Ground state of 19 particles with the Coulomb repulsion 1/r in an annulus

19 identical classical particles are confined to the flat annulus 0.5 ≤ ρ ≤ 1. Each of the 171 pairs adds v = 1/r, with r the straight-line distance. Enclose the lowest energy E₀ over all configurations.

Bounds, including the cost of any other n, are rounded outwards (lower ones down, upper ones up). Gaps come from the printed bounds.

The tangent in r² at r = 1.45 gives v ≥ 1.0344 − 0.16401r² (rounded outwards). All points lie in a ball of squared radius 1, so Σ_pairs r² ≤ 361, and E₀ ≥ 117.6. A regular 19-gon at ρ = 1 has the distances 0.329, 0.649, 0.952, 1.228, 1.471, 1.674, 1.832, 1.939, 1.993. Unrounded, they give v = 3.0378, 1.5399, 1.0505, 0.81405, 0.67960, 0.59725, 0.54599, 0.51578, 0.50171, so E₀ ≤ 176.37.

The best of 600 numerical descents (one mirror line), with its particles grouped by ρ, and with distances and energies from the unrounded positions:
particles | ρ | azimuths φ (°) | nearest r | Σv within
3 | 0.5 | 12 132 252 | 0.5 to 0.52 | 3.4641
16 | 1 | 0 24 46 68 90 112 136 159 181 203 225 248 271 294 315 337 | 0.38 to 0.4 | 118.1046
Pairs between rows add 51.4285. The total, verified and rounded up, gives E₀ ≤ 172.998.

Let K(x, x′) = Σ_m K_m(ρ, ρ′) cos m(φ − φ′). If each K_m is a positive semidefinite form in a few functions of ρ, then Σ_ij K, with i = j included, is a sum of squares. Subtracting it and sharing the one-body terms among the pairs gives E₀ ≥ 171 min [v − 2K(x, x′) + W(x) + W(x′)] with W = −K(x, x)/18. With functions adapted to the trial configuration above, a semidefinite program picks K at sampled positions, and the minimum is then bounded rigorously on small cells that cover all positions. Its dual, the relaxed optimum, is a pair distribution that no configuration need have. The table gives its (uncertified) particle count and mean ρ in zones cut midway between the rows above. Gaps are relative to 19a|v′(a)| = 49.6, with a = 0.383 the median nearest distance.
functions for m = 0, 1, … | relaxed optimum | lower bound | gap | seconds
3 1 1 1 1 | 0.02 at 0.61, 18.98 at 1 | 154.8 | 37% | 6.0
3 2 2 2 1 1 1 1 | 1.09 at 0.5, 17.91 at 1 | 167.86 | 10% | 7.7
4 3 3 3 3 2 2 1 1 1 1 1 | 2.78 at 0.5, 16.22 at 1 | 172.411 | 1.2% | 7.6
5 4 4 4 4 4 3 3 3 3 2 2 2 1 1 1 1 | 3 at 0.5, 16 at 1 | 172.955 | 0.087% | 8.1
7 6 6 6 6 5 5 5 5 4 4 4 4 3 3 2 2 2 2 1 1 1 1 1 | 3 at 0.5, 16 at 1 | 172.963 | 0.071% | 11

A harmonic costs nothing on a thin ring where its own sum vanishes. On the trial's largest row, the unrounded angles give Σ_ij cos m(φ − φ′) = 9×10⁻⁶, 5×10⁻⁶, 0.1, 2×10⁻⁵, 1×10⁻⁶, 0.004, 0.0004, 1×10⁻⁶, 0.0003, 0.02, 2×10⁻⁵, 0.0002, 1.77, 0.0004 for m = 1 to 14. Of the best kernel's gap of 0.035 (with shares from unrounded values), 40% is the trial's Σ_ij K, led by m = 3 (20%) and m = 13 (16%). Passing from sampled positions to whole cells loses 36%, and the rest is pairs above the minimum.

The number n of particles with ρ < 0.75 is 3 in the trial and 3 in the best kernel's relaxed optimum. Once n is fixed, pairs with two, one or no particles there can have separate minima. For n = 3 a new kernel gives 3 × 0.900524 + 48 × 1.022269 + 120 × 1.009964 ≥ 172.966. One more kernel is made for n = 0 to 2 together and one for n = 4 to 19 together (36 s in all), and each n takes the best bound from any kernel, the earlier ones included:
n | E, at least
0 | 174.416
1 | 174.170
2 | 173.434
3 | 172.966
4 | 173.450
5 | 174.375
6 to 19 | 175.274
Every ground state thus has n = 3, and any other n costs at least 0.43 more. In all, 172.966 ≤ E₀ ≤ 172.998, a gap of 0.065% against the tangent's 112%.